Raising a lower bound with batches of operators: 10 electrons in 7 orbitals of the triplet [NH]C[S]

The triplet CH₃NS (SMILES [NH]C[S]). Bond lengths in Å: C–S 1.82. We keep 10 electrons in 7 delocalized ROHF/cc-pVDZ orbitals of the triplet, named by their main parts, and freeze the other 22. Filled in the mean field: 1 = s(S) + σ(C–S), 2 = s(S) − σ(C–S) + sp(N), 3 = s(S) − σ(C–S) − sp(N), 4 = p(S). Half filled: 5 = p′(S), 6 = p(N). Empty: 7 = σ*(C–S).

Let a_p and b_p remove an up and a down electron from orbital p, and E_pq = a_p†a_q + b_p†b_q. Then H = Σ h_pq E_pq + ½ Σ (pq|rs) (E_pq E_rs − δ_qr E_ps) is defined by these rounded integrals, with h_pq = h_qp and (pq|rs) = (qp|rs) = (rs|pq). Any others are set to zero. That can drop small repulsion integrals, apart from their mean field, which we add to h. With that and the rounding, this H is only a model of the active space. Energies are in millihartree.
h11 = −4123, h22 = −3439, h33 = −3421, h44 = −3404, h55 = −3390, h66 = −3159, h77 = −3106, h12 = 43, h13 = 131, h14 = 16, h15 = 1, h16 = −71, h17 = 255, h23 = −180, h24 = −31, h25 = −2, h26 = 33, h27 = 22, h34 = 30, h35 = 3, h36 = 18, h37 = −48, h45 = 1, h46 = 36, h57 = −1, h67 = 88
(11|11) = 512, (11|22) = 320, (11|33) = 348, (11|44) = 446, (11|55) = 448, (11|66) = 243, (11|77) = 446, (22|22) = 422, (22|33) = 401, (22|44) = 284, (22|55) = 282, (22|66) = 431, (22|77) = 341, (33|33) = 395, (33|44) = 305, (33|55) = 304, (33|66) = 393, (33|77) = 357, (44|44) = 461, (44|55) = 413, (44|66) = 213, (44|77) = 360, (55|55) = 467, (55|66) = 207, (55|77) = 362, (66|66) = 626, (66|77) = 291, (77|77) = 499
(12|12) = 57, (13|13) = 64, (14|14) = 84, (15|15) = 82, (17|17) = 66, (23|23) = 189, (24|24) = 21, (25|25) = 18, (26|26) = 42, (27|27) = 49, (34|34) = 20, (35|35) = 16, (36|36) = 36, (37|37) = 61, (45|45) = 25, (47|47) = 18, (57|57) = 18, (67|67) = 13
(11|13) = −38, (11|16) = 31, (11|17) = −56, (11|23) = 118, (11|24) = 17, (11|26) = −22, (11|27) = −12, (11|34) = −16, (11|36) = −22, (11|37) = 24, (11|46) = −14, (11|67) = −30, (22|12) = −28, (22|23) = −87, (22|24) = −13, (22|26) = 13, (22|34) = 17, (22|37) = −30, (22|67) = 19, (33|12) = −21, (33|13) = −12, (33|23) = −50, (33|24) = −12, (33|37) = −18, (44|12) = 41, (44|16) = 19, (44|17) = −54, (44|23) = 102, (44|24) = 19, (44|26) = −21, (44|27) = 14, (44|34) = −17, (44|36) = −17, (44|37) = 44, (44|46) = −18, (44|67) = −26, (55|12) = 44, (55|16) = 19, (55|17) = −54, (55|23) = 108, (55|24) = 16, (55|26) = −21, (55|27) = 13, (55|34) = −14, (55|36) = −18, (55|37) = 45, (55|46) = −15, (55|67) = −28, (66|12) = −57, (66|13) = −17, (66|14) = −16, (66|16) = −19, (66|23) = −171, (66|24) = −25, (66|26) = 33, (66|34) = 26, (66|36) = 39, (66|37) = −53, (66|46) = 26, (66|67) = 53, (77|12) = −42, (77|13) = −67, (77|16) = 22, (77|23) = 83, (77|27) = −62, (77|36) = −13, (77|37) = −42, (77|67) = −14
(12|13) = 52, (12|23) = 37, (12|27) = 37, (12|37) = 46, (13|16) = −13, (13|27) = 41, (13|37) = 37, (14|24) = 27, (14|34) = 17, (14|47) = −25, (15|25) = 29, (15|35) = 19, (15|57) = −25, (16|17) = −12, (16|23) = 17, (17|27) = −21, (17|37) = −32, (23|24) = 26, (23|26) = −26, (23|34) = −25, (23|36) = −28, (23|37) = 39, (23|46) = −17, (23|67) = −38, (24|34) = 12, (25|35) = 15, (26|36) = −27, (26|37) = −14, (27|37) = 45, (37|67) = −15

E₀ is the lowest energy of this finite-basis H for 10 electrons with total spin 1. ⟨H⟩ is linear in the moments γ_pq = ⟨E_pq⟩ and Γ(pq|rs) = ⟨E_pq E_rs⟩ − δ_qr γ_ps, the spin-free one- and two-electron reduced density matrices (RDMs). As H is real, we can take the state to be real, with γ_pq = γ_qp and Γ(pq|rs) = Γ(rs|pq) = Γ(qp|sr). Minimizing ⟨H⟩ over all values of the moments that meet a chosen set of necessary conditions is a semidefinite program, and gives a lower bound (the variational 2-RDM method, or bootstrap).

Our operators are the excitations E_pq, the triplet excitations M_pq = √6 b_p†a_q, the singlet pairs S_pq = b_q a_p + b_p a_q, the triplet pairs T_pq = √6 a_q a_p, the hole pairs S† and T†, and c_p = √2 a_p and c†. The square roots only clear fractions. Averaging a state over all directions of its spin leaves γ and Γ unchanged, so we always do so, for trial states too. Then γ and Γ determine the averages of our operators' products.

The N-representability conditions that we impose are:
- Sum rules, two for the number of electrons and one for the total spin: Σ γ_pp = 10, Σ_r Γ(pq|rr) = 9γ_pq and Σ Γ(pq|qp) = −34.
- Box bounds: 0 ≤ γ_pp ≤ 2, 0 ≤ Γ(pp|qq) ≤ 4, and any other γ is within ±1 and Γ within ±2.
- ⟨A†A⟩ ≥ 0 for each single operator A above.
- The square O†O has ⟨O†O⟩ ≥ 0 for every real combination O of the operators in a chosen basis, so that their moment matrix ⟨A†B⟩ is positive semidefinite. It has a block for each type of operator, and the constant 1 counts as type E. Complete blocks give the P (S, T), Q (S†, T†) and G (E, M) conditions.

This H is small enough to diagonalize, so we do that first. To make a trial state, we take the main kets of the exact lowest state, and optimize and round their amplitudes. This trial state, which we don't normalize, gives an upper bound. In its kets, pq creates the singlet pair a_p†b_q† + a_q†b_p†, pp creates a_p†b_p†, and a lone p creates a_p†.
ψ = 200|11 22 33 44 5 6⟩ − 11|11 22 44 77 5 6⟩ + 8|11 23 44 77 5 6⟩ − 7|11 33 44 77 5 6⟩ − 6|22 33 44 77 5 6⟩ − 5|13 22 44 77 5 6⟩ − 5|15 22 33 44 6 7⟩ − 3|11 22 33 77 5 6⟩ + 3|11 22 44 77 3 5⟩ + 3|11 37 44 66 2 5⟩ − 3|12 33 44 77 5 6⟩ + 2|17 22 33 44 5 6⟩ − |22 33 44 66 5 7⟩
Its energy is U ≈ −20560.076, and its correlation energy, counted from its first ket, is 15.1. The orbitals hold 2.00, 1.99, 1.99, 2.00, 1.00, 1.00 and 0.02 electrons. By the gap we mean U minus the lower bound, and by a gain or loss a rise or fall of the lower bound. We also solve with complete blocks beforehand, and use that bound and E₀ to judge our progress and decide when to stop.

We start from the 124 operators that come nearest to annihilating ψ, and add 7 by a quick search that, after each solve, takes the candidate with the highest estimated gain per operator. That gives this basis:
Block E: all but the constant, E11, E22, E33, E51, E52, E53, E54, E61, E62, E63, E64, E71, E72, E74 and E76
Block M: all but M51, M52, M53, M54, M55, M56, M62, M63, M64, M65, M66, M71, M72, M73, M74, M75 and M76
Block S: S17, S27, S37, S47, S55, S56, S57, S66, S67, S77
Block S†: all but S57† and S67†
Block T: T17, T27, T37, T47, T57, T67
Block T†: all but T56†, T57† and T67†
Block c: c7
Block c†: c1†, c2†, c3†, c4†
The bound is then −20580.65.

For a large molecule, one solve for each operator is too slow, so here we add batches of up to 8. A candidate is an operator or small group that would give its block a negative eigenvalue at the minimizer, and its square is that of the lowest eigenvector. In each round we shortlist up to 80 candidates, by cheap estimates that use ψ. Choices are made before rounding, and ties or very near ties are broken arbitrarily. Gains, losses and computed bounds follow from the rounded gaps, so a very small gain or loss shows as zero. Moments, matrix entries, weights and other diagnostics are each rounded from unrounded values, so they can disagree in the last digits, or show as zero when small. Numbers are computed in floating point unless they are called proved. Proved bounds are rounded outwards, and the windows between them come from the printed numbers, as do percentages. By the minimizer we mean the optimal moments, taken near their analytic centre if they aren't unique.

If a square averages to −v at the minimizer, forcing it up to zero should raise the bound by about kv²/2, where k is its stiffness. A new operator often gains more than that, since it allows other squares too. One extra solve gives the stiffness of every square: 1/k = gᵀ(∇²Φ)⁻¹g, where g is the gradient of that average with respect to the independent moments, and Φ = −μ Σ log det is the interior-point solver's barrier, summed over the blocks and scalar inequalities, at the central path's point with μ = gap/200.

Candidates can overlap, if they push the minimizer the same way. With C_ij = g_iᵀ(∇²Φ)⁻¹g_j, the overlap of two is C_ij/√(C_ii C_jj), and a batch's joint estimate is the maximum of w·v − wᵀCw/2 over weights w ≥ 0. We fill batches in several ways: by violation per operator, by estimate per operator, by whatever adds most to the joint estimate per operator, and by estimate within each of the two most promising blocks, if that gives a full batch that is new. To offset the factors √6, we divide the violations in blocks M, T and T† by 3 before comparing them. We then solve again for each batch and keep the best. The gains of single candidates and pairs are shown only for comparison, and the pairs are mostly those with the lowest and highest overlaps.

The dual solution is a certificate: it writes ⟨H⟩ as the bound plus nonnegative terms, such as weighted squares. A term's slack is its value in ψ, so the slacks add up to the gap and show where the bound, or ψ, falls short. In a tight certificate, an operator's square can therefore have a large weight only if the operator nearly annihilates ψ. A certificate's split into squares isn't unique, so squares that we quote in different places can come from different splits.

Round 1. The gap is 20.57.
Slack in each block or other part of the certificate, leaving out any that rounds to zero: E 9.9, M 2.7, S 0.8, S† 6.5, T† 0.7.
The off-diagonal moments that lower the minimizer's energy most, relative to ψ, are Γ(26|37) = 0.29 (0.03 in ψ; coefficient −28 in ⟨H⟩, counting every term with this moment), Γ(15|51) = −1.08 (−1.00 in ψ; coefficient 82 in ⟨H⟩), Γ(27|27) = −0.20 (−0.07 in ψ; coefficient 49 in ⟨H⟩) and Γ(17|17) = −0.15 (−0.06 in ψ; coefficient 66 in ⟨H⟩).
The candidates in any of the batches:
add | lowest eigenvector of the enlarged matrix | eigenvalue −v | eigenvector's square in ψ | k | kv²/2 | gain
1 | 0.6 E37 + 0.2 E55 + 0.2 E44 − 0.6 + … | −0.0087 | 0.0090 | 15000 | 0.57 | 1.55
E11 | 0.5 E77 − 0.5 E37 + 0.4 E11 − 0.4 E66 + … | −0.016 | 0.0089 | 2300 | 0.29 | 1.11
E22 | 0.6 E37 − 0.4 E22 + 0.4 E44 − 0.3 E66 + … | −0.026 | 0.011 | 1300 | 0.44 | 2.21
E33 | 0.6 E37 − 0.4 E26 − 0.4 E33 + 0.3 E27 + … | −0.015 | 0.016 | 3100 | 0.35 | 1.35
E51 | 0.8 E57 + 0.4 E31 − 0.4 E21 − 0.2 E51 + … | −0.051 | 0.053 | 61 | 0.08 | 2.12
E52 | 0.7 E57 − 0.5 E32 − 0.3 E42 + 0.2 E52 + … | −0.028 | 0.047 | 21 | 0.01 | 0.58
E61 | 0.8 E17 − 0.3 E67 − 0.3 E27 − 0.1 E61 + … | −0.015 | 0.025 | 10 | <0.01 | 0.87
E62 | 0.9 E37 − 0.3 E62 − 0.2 E17 + 0.2 E65 + … | −0.084 | 0.071 | 15 | 0.05 | 2.95
E71 | 0.5 E17 − 0.5 E16 − 0.4 E37 + 0.1 E71 + … | −0.025 | 0.029 | 43 | 0.01 | 2.14
E72 | 0.8 E27 + 0.5 E37 + 0.2 E23 + 0.1 E72 + … | −0.027 | 0.017 | 19 | 0.01 | 2.99
M51 | 0.6 M31 − 0.5 M57 − 0.4 M21 − 0.2 M51 + … | −0.047 | 0.10 | 1.1 | <0.01 | 0.20
M53 | 0.6 M33 − 0.4 M23 + 0.4 M57 − 0.2 M53 + … | −0.039 | 0.093 | 3.6 | <0.01 | 0.13
M55 | 0.7 M17 − 0.4 M35 + 0.3 M25 + 0.2 M55 + … | −0.10 | 0.19 | 97 | 0.49 | 1.82
M63 | 0.9 M27 − 0.3 M37 − 0.2 M17 + 0.2 M63 + … | −0.10 | 0.12 | 0.44 | <0.01 | 0.17
M71 | 0.7 M17 − 0.5 M16 − 0.3 M37 − 0.1 M71 + … | −0.052 | 0.089 | 220 | 0.30 | 1.44
M72 | 0.7 M27 − 0.4 M36 + 0.4 M37 − 0.1 M72 + … | −0.083 | 0.11 | 2.9 | 0.01 | 0.87
M73 | 0.5 M27 − 0.5 M17 + 0.4 M37 − 0.1 M73 + … | −0.048 | 0.067 | 17 | 0.02 | 0.77
M76 | 0.8 M17 + 0.4 M37 − 0.3 M67 + 0.07 M76 + … | −0.012 | 0.038 | 350 | 0.03 | 0.19
S11 | 0.6 S77 − 0.5 S37 − 0.4 S27 + 0.06 S11 + … | −0.0088 | 0.025 | 2200 | 0.09 | 0.33
S23 | 0.7 S67 − 0.5 S77 + 0.3 S37 − 0.2 S23 + … | −0.035 | 0.047 | 0.86 | <0.01 | 0.39
S33 | 0.6 S77 − 0.5 S27 − 0.5 S37 + 0.04 S33 + … | −0.0049 | 0.013 | 5800 | 0.07 | 0.21
S57† | 0.6 S15† − 0.4 S35† + 0.4 S37† − 0.3 S57† + … | −0.075 | 0.068 | 12 | 0.03 | 3.43
S67† | 0.6 S23† + 0.6 S11† − 0.4 S67† − 0.3 S12† + … | −0.16 | 0.12 | 0.25 | <0.01 | 2.33
T56† | 0.7 T26† − 0.6 T36† − 0.2 T46† + 0.2 T56† + … | −0.065 | 0.072 | 97 | 0.20 | 0.72
Some pairs of them:
one | other | overlap | gain from both
E51 | E62 | 0.00 | 4.88
E61 | E62 | −0.91 | 3.74
M63 | S23 | 0.99 | 0.62
M63 | S67† | 0.98 | 2.53
The batches:
filled by | candidates | sum of estimates | joint estimate | gain
most violated | S67†; E62; S57†; E51; S23; M55; M63; E52 | 0.66 | 0.64 | 9.30
highest estimates | 1; M55; E22; E33; M71; E11; T56†; S11 | 2.73 | 1.6 | 6.68
best joint estimate | 1; M55; M71; E61; E62; S33; E71; E72 | 1.50 | 2.1 | 11.33
block M only | M55; M71; M76; M73; M72; M53; M63; M51 | 0.85 | 0.81 | 8.54
block E only | 1; E22; E33; E11; E51; E62; E71; E52 | 1.80 | 0.79 | 9.38
We keep the constant, E61, E62, E71, E72, M55, M71 and S33.

Round 2. The gap is 9.24.
Off the diagonal, the energy is lowered most by Γ(15|57) = 0.11 (0.04 in ψ; coefficient −50 in ⟨H⟩), Γ(17|17) = −0.10 (−0.06 in ψ; coefficient 66 in ⟨H⟩), Γ(26|37) = 0.12 (0.03 in ψ; coefficient −28 in ⟨H⟩) and Γ(37|44) = −0.027 (0.000 in ψ; coefficient 88 in ⟨H⟩).
The candidates in any of the batches:
add | eigenvector | −v | in ψ | k | kv²/2 | gain
E11 | 0.5 E66 − 0.5 E11 − 0.5 E77 − 0.3 E23 + … | −0.0064 | 0.0022 | 11000 | 0.23 | 1.06
E22 | 0.4 E66 − 0.4 E32 + 0.3 E22 − 0.4 + … | −0.0034 | 0.0020 | 16000 | 0.09 | 0.58
E33 | 0.5 E26 + 0.4 E33 − 0.3 E31 − 0.3 E16 + … | −0.0047 | 0.0043 | 4800 | 0.05 | 0.38
E51 | 0.6 E47 − 0.6 E57 − 0.2 E31 + 0.2 E51 + … | −0.034 | 0.032 | 25 | 0.01 | 0.88
E52 | 0.8 E57 − 0.3 E32 − 0.3 E17 + 0.1 E52 + … | −0.014 | 0.025 | 54 | 0.01 | 0.37
E53 | 0.7 E57 + 0.4 E17 + 0.4 E16 + 0.1 E53 + … | −0.020 | 0.029 | 140 | 0.03 | 0.46
E74 | 0.8 E15 + 0.6 E47 − 0.09 E26 + 0.07 E74 + … | −0.011 | 0.012 | 130 | 0.01 | 0.19
E76 | 0.8 E37 + 0.5 E26 + 0.3 E17 − 0.07 E76 + … | −0.0046 | 0.011 | 100 | <0.01 | 0.25
M51 | 0.5 M27 − 0.5 M37 − 0.4 M31 + 0.1 M51 + … | −0.018 | 0.033 | 19 | <0.01 | 0.07
M53 | 0.5 M17 + 0.5 M33 + 0.3 M77 − 0.08 M53 + … | −0.012 | 0.025 | 31 | <0.01 | 0.06
M54 | 0.9 M17 + 0.3 M44 + 0.3 M34 − 0.1 M54 + … | −0.023 | 0.044 | 9.1 | <0.01 | 0.04
M62 | 0.9 M27 − 0.4 M37 − 0.1 M17 − 0.08 M62 + … | −0.018 | 0.028 | 360 | 0.06 | 0.18
M63 | 0.9 M27 − 0.5 M37 + 0.1 M77 + 0.08 M63 + … | −0.019 | 0.017 | 56 | 0.01 | 0.12
M64 | 0.6 M27 − 0.4 M17 + 0.3 M35 + 0.009 M64 + … | −0.00026 | 0.031 | 210 | <0.01 | 0.00
M72, M73 | 0.6 M37 + 0.6 M27 − 0.4 M17 − 0.2 M67 + … | −0.058 | 0.028 | 240 | 0.40 | 2.46
M73 | 0.6 M37 + 0.5 M27 − 0.4 M17 − 0.09 M73 + … | −0.036 | 0.040 | 150 | 0.10 | 0.69
M74 | 0.9 M47 − 0.2 M67 + 0.2 M36 − 0.04 M74 + … | −0.0051 | 0.0068 | 74 | <0.01 | 0.02
M76 | 0.7 M37 + 0.6 M17 − 0.2 M23 + 0.05 M76 + … | −0.0065 | 0.011 | 120 | <0.01 | 0.11
S22 | 0.7 S77 + 0.6 S67 + 0.3 S66 + 0.06 S22 + … | −0.013 | 0.021 | 1300 | 0.11 | 0.16
S57† | 0.5 S15† − 0.4 S14† − 0.4 S35† − 0.2 S57† + … | −0.046 | 0.042 | 4.0 | <0.01 | 1.24
S67† | 0.7 S22† − 0.5 S23† + 0.3 S33† + 0.2 S67† + … | −0.044 | 0.037 | 110 | 0.11 | 0.63
T57† | 0.5 T37† − 0.5 T14† + 0.4 T15† − 0.1 T57† + … | −0.037 | 0.047 | 13 | 0.01 | 0.45
Some pairs of them:
one | other | overlap | gain from both
E51 | E74 | 0.96 | 1.03
E53 | S57† | −0.04 | 1.53
E74 | M54 | 0.70 | 0.20
M53 | M73 | −0.62 | 0.78
The batches:
filled by | candidates | sum of estimates | joint estimate | gain
most violated | S57†; S67†; E51; E53; E52; S22; T57†; M73 | 0.38 | 0.27 | 3.10
highest estimates | E11; M72, M73; S67†; S22; E22; M62; E33 | 1.05 | 0.88 | 4.08
best joint estimate | E11; M72, M73; S67†; T57†; M74; E22; M64 | 0.84 | 1.2 | 4.17
block M only | M72, M73; M62; M63; M51; M76; M53; M54 | 0.47 | 0.48 | 3.28
block E only | E11; E22; E33; E53; E51; E74; E52; E76 | 0.43 | 0.39 | 3.20
We keep E11, E22, M64, M72, M73, M74, S67† and T57†.

Round 3. The gap is 5.07.
Off the diagonal, the energy is lowered most by Γ(11|67) = 0.04 (0.00 in ψ; coefficient −60 in ⟨H⟩), Γ(44|67) = 0.04 (0.00 in ψ; coefficient −52 in ⟨H⟩) and γ46 = −0.021 (0.000 in ψ; coefficient 72 in ⟨H⟩).
The candidates in any of the batches:
add | eigenvector | −v | in ψ | k | kv²/2 | gain
E51 | 0.7 E57 + 0.5 E46 + 0.2 E31 − 0.1 E51 + … | −0.0085 | 0.012 | 270 | 0.01 | 0.21
E52 | 0.6 E67 − 0.4 E32 + 0.3 E57 + 0.08 E52 + … | −0.0059 | 0.014 | 510 | 0.01 | 0.07
E54 | 0.6 E16 − 0.6 E67 − 0.3 E34 + 0.1 E54 + … | −0.0077 | 0.016 | 41 | <0.01 | 0.03
E63 | 0.8 E27 − 0.4 E67 − 0.3 E15 + 0.1 E63 + … | −0.010 | 0.012 | 320 | 0.02 | 0.40
E74 | 0.9 E47 − 0.2 E27 + 0.2 E15 + 0.04 E74 + … | −0.0037 | 0.0026 | 10000 | 0.07 | 0.11
E76 | 0.6 E37 + 0.4 E45 − 0.4 E35 − 0.1 E76 + … | −0.012 | 0.021 | 43 | <0.01 | 0.32
M51 | 0.6 M47 + 0.4 M31 − 0.3 M27 − 0.05 M51 + … | −0.0037 | 0.012 | 440 | <0.01 | 0.03
M52 | 0.5 M22 − 0.4 M32 + 0.4 M17 + 0.05 M52 + … | −0.0041 | 0.011 | 670 | 0.01 | 0.04
M53 | 0.5 M23 − 0.4 M33 + 0.4 M37 + 0.05 M53 + … | −0.0065 | 0.013 | 610 | 0.01 | 0.07
M54 | 0.6 M17 − 0.3 M24 − 0.3 M77 − 0.05 M54 + … | −0.0041 | 0.012 | 300 | <0.01 | 0.02
M56 | 0.6 M37 + 0.5 M27 − 0.5 M47 − 0.1 M56 + … | −0.026 | 0.034 | 6.4 | <0.01 | 0.03
M62 | 0.7 M37 + 0.5 M27 − 0.3 M67 − 0.04 M62 + … | −0.0034 | 0.0083 | 8700 | 0.05 | 0.14
M63 | 0.9 M27 + 0.3 M17 − 0.2 M47 + 0.03 M63 + … | −0.0020 | 0.0034 | 3300 | 0.01 | 0.05
M66 | 0.5 M37 + 0.5 M27 − 0.5 M17 + 0.06 M66 + … | −0.010 | 0.016 | 920 | 0.05 | 0.20
M76 | 0.9 M37 − 0.3 M77 − 0.2 M67 + 0.07 M76 + … | −0.011 | 0.011 | 1000 | 0.06 | 0.20
S11 | 0.6 S66 + 0.5 S77 − 0.4 S27 + 0.019 S11 + … | −0.0011 | 0.0089 | 2100 | <0.01 | 0.01
S12 | 0.5 S66 + 0.5 S77 − 0.4 S27 − 0.013 S12 + … | −0.00030 | 0.0077 | 3300 | <0.01 | 0.01
S13, S22, S23, S36 | 0.8 S77 + 0.4 S66 + 0.3 S67 − 0.2 S57 + … | −0.024 | 0.014 | 420 | 0.12 | 0.25
S36 | 0.6 S77 + 0.5 S66 + 0.4 S67 − 0.1 S36 + … | −0.0072 | 0.022 | 330 | 0.01 | 0.04
S44 | 0.6 S66 + 0.6 S77 − 0.4 S27 + 0.024 S44 + … | −0.0018 | 0.011 | 1900 | <0.01 | 0.02
S46 | 0.6 S66 + 0.5 S77 − 0.4 S27 + 0.05 S46 + … | −0.0012 | 0.012 | 530 | <0.01 | 0.01
S57† | 0.5 S15† + 0.4 S46† − 0.4 S36† − 0.2 S57† + … | −0.024 | 0.021 | 26 | 0.01 | 0.54
Some pairs of them:
one | other | overlap | gain from both
E51 | E63 | −0.25 | 0.59
E76 | M56 | 0.97 | 0.32
E76 | S36 | 0.51 | 0.33
M56 | S57† | 0.97 | 0.56
The batches:
filled by | candidates | sum of estimates | joint estimate | gain
most violated | S57†; E76; E63; M56; E51; E54; S36; E52 | 0.06 | 0.04 | 1.28
highest estimates | E74; M76; M62; M66; S13, S22, S23, S36 | 0.35 | 0.29 | 0.68
best joint estimate | E74; M76; M62; M66; S13, S22, S23, S36 | 0.35 | 0.29 | 0.68
block M only | M76; M62; M66; M53; M63; M52; M51; M54 | 0.19 | 0.14 | 0.63
block S only | S13, S22, S23, S36; S44; S11; S46; S12 | 0.12 | 0.12 | 0.83
We keep E51, E52, E54, E63, E76, M56, S36 and S57†.

Round 4. The gap is 3.79.
Slack by part: E 1.75, M 0.65, S 0.09, S† 1.00, T† 0.30.
Off the diagonal, the energy is lowered most by γ46 = −0.030 (0.000 in ψ; coefficient 72 in ⟨H⟩), Γ(37|44) = −0.025 (0.000 in ψ; coefficient 88 in ⟨H⟩), Γ(46|66) = −0.032 (0.000 in ψ; coefficient 52 in ⟨H⟩) and Γ(11|37) = −0.024 (0.000 in ψ; coefficient 48 in ⟨H⟩).
The candidates in any of the batches:
add | eigenvector | −v | in ψ | k | kv²/2 | gain
E74 | E47 − 0.2 E27 + 0.1 E37 + 0.04 E74 + … | −0.0036 | 0.0020 | 13000 | 0.08 | 0.10
M63 | 0.8 M27 + 0.4 M37 + 0.2 M77 + 0.03 M63 + … | −0.0016 | 0.0025 | 11000 | 0.01 | 0.06
M66 | 0.5 M27 − 0.5 M17 + 0.5 M37 + 0.05 M66 + … | −0.0050 | 0.0087 | 2200 | 0.03 | 0.10
M76 | 0.8 M37 + 0.5 M17 − 0.2 M47 + 0.03 M76 + … | −0.0027 | 0.0026 | 3600 | 0.01 | 0.05
S11 | 0.7 S77 + 0.4 S66 + 0.4 S55 + 0.024 S11 + … | −0.0019 | 0.014 | 490 | <0.01 | 0.02
S12 | 0.7 S77 + 0.5 S66 + 0.4 S55 − 0.022 S12 + … | −0.00088 | 0.013 | 630 | <0.01 | 0.01
S13 | 0.7 S77 + 0.4 S66 + 0.4 S55 − 0.04 S13 + … | −0.0031 | 0.013 | 490 | <0.01 | 0.03
S13, S22, S23 | 0.9 S77 + 0.4 S55 + 0.3 S66 + 0.1 S67 + … | −0.017 | 0.0060 | 320 | 0.05 | 0.14
S13, S22, S23, S44 | 0.9 S77 + 0.4 S55 + 0.2 S66 + 0.08 S67 + … | −0.023 | 0.0078 | 330 | 0.09 | 0.22
S22 | 0.7 S77 + 0.4 S66 + 0.4 S55 + 0.03 S22 + … | −0.0041 | 0.014 | 480 | <0.01 | 0.03
S23 | 0.8 S77 + 0.4 S55 + 0.4 S66 + 0.07 S23 + … | −0.0069 | 0.011 | 310 | 0.01 | 0.05
S44 | 0.7 S77 + 0.4 S66 + 0.4 S55 + 0.03 S44 + … | −0.0034 | 0.017 | 480 | <0.01 | 0.03
S45 | 0.7 S77 + 0.5 S55 + 0.4 S66 + 0.04 S45 + … | −0.0016 | 0.016 | 360 | <0.01 | 0.01
S46 | 0.6 S77 + 0.6 S66 + 0.4 S55 + 0.04 S46 + … | −0.0014 | 0.014 | 670 | <0.01 | 0.01
T56† | 0.7 T45† + 0.4 T26† − 0.3 T36† + 0.06 T56† + … | −0.0048 | 0.0067 | 1900 | 0.02 | 0.09
Some pairs of them:
one | other | overlap | gain from both
M76 | T56† | −0.04 | 0.15
S11 | S13 | 0.99 | 0.04
S13 | S22 | 0.99 | 0.06
The batches:
filled by | candidates | sum of estimates | joint estimate | gain
most violated | S23; S22; E74; S44; S13; S11; M66; T56† | 0.14 | 0.13 | 0.59
highest estimates | E74; M66; S13, S22, S23, S44; T56†; M76 | 0.23 | 0.20 | 0.53
best joint estimate | E74; M66; S13, S22, S23; T56†; M76; M63 | 0.20 | 0.19 | 0.53
block S only | S13, S22, S23, S44; S11; S46; S45; S12 | 0.09 | 0.09 | 0.52
We keep E74, M66, S11, S13, S22, S23, S44 and T56†. To see why E47 and E74 go together, note that E47|11 22 33 77 5 6⟩ = E74|11 22 33 44 5 6⟩. These kets have amplitudes −3 and 200 in ψ, so they cancel in E47 + 0.015 E74. Its square averages to 0.0000003 in ψ, against 0.00044 for E47 alone.

With 32 operators added, the bound is −20563.28 and the gap is 3.20. We stop here, because little is left to gain in this way.

To judge what completing one block would gain, we can add up kv²/2 over the negative eigenvectors that it would have at the last minimizer:
block | lowest eigenvalue | Σ kv²/2 | gain
E | −0.00066 | <0.01 | 0.03
M | −0.0028 | 0.06 | 0.15
S | −0.0048 | 0.11 | 0.19
T | 0.0070 | 0 | 0.00
T† | −0.0015 | 0.01 | 0.02
Completing every block, which gives all of P, Q and G, would leave a gap of 2.849. Adding the T1 and T2 conditions as well, ⟨O†O + OO†⟩ ≥ 0 for every cubic O, would leave 0.568.

The sum-of-squares certificate for the conditions that we chose, rounded to rational numbers and verified in exact arithmetic, proves E₀ ≥ −20563.28. These are some of its main squares:
weight | operator | slack
170 | M17 − 0.14 M33 − 0.13 M23 − 0.12 M37 + … | 0.39
162 | E37 + 0.4 E27 + 0.28 E44 − 0.56 + … | 0.23
105 | E27 + 0.24 E66 + 0.23 E13 + 0.21 E36 + … | 0.15
86 | E66 − 0.63 E23 − 0.61 E32 − 0.53 E77 + … | 0.33
35 | S77 + 0.09 S55 + 0.09 S23 − 0.08 S27 + … | 0.14
13 | M27 + 0.91 M37 + 0.42 M23 − 0.31 M67 + … | 0.08
Since M17 puts an electron into the nearly full s(S) + σ(C–S), it nearly annihilates ψ, and its square averages to only 0.012 there.
Since E37 puts an electron into the nearly full orbital 3, it nearly annihilates ψ, and its square averages to only 0.011 there.
Note that S77|11 23 44 77 5 6⟩ = −2 S23|11 22 33 44 5 6⟩. These kets have amplitudes 8 and 200 in ψ, so they cancel in S77 + 0.08 S23. Its square averages to 0.029 in ψ, against 0.042 for S77 alone.

With the trial state, we have proved −20563.28 ≤ E₀ ≤ −20560.07, a window of 3.21, or 21% of ψ's correlation energy. Our earlier diagonalization gave E₀ ≈ −20560.49, so the lower bound is off by 2.79 and the upper by 0.42.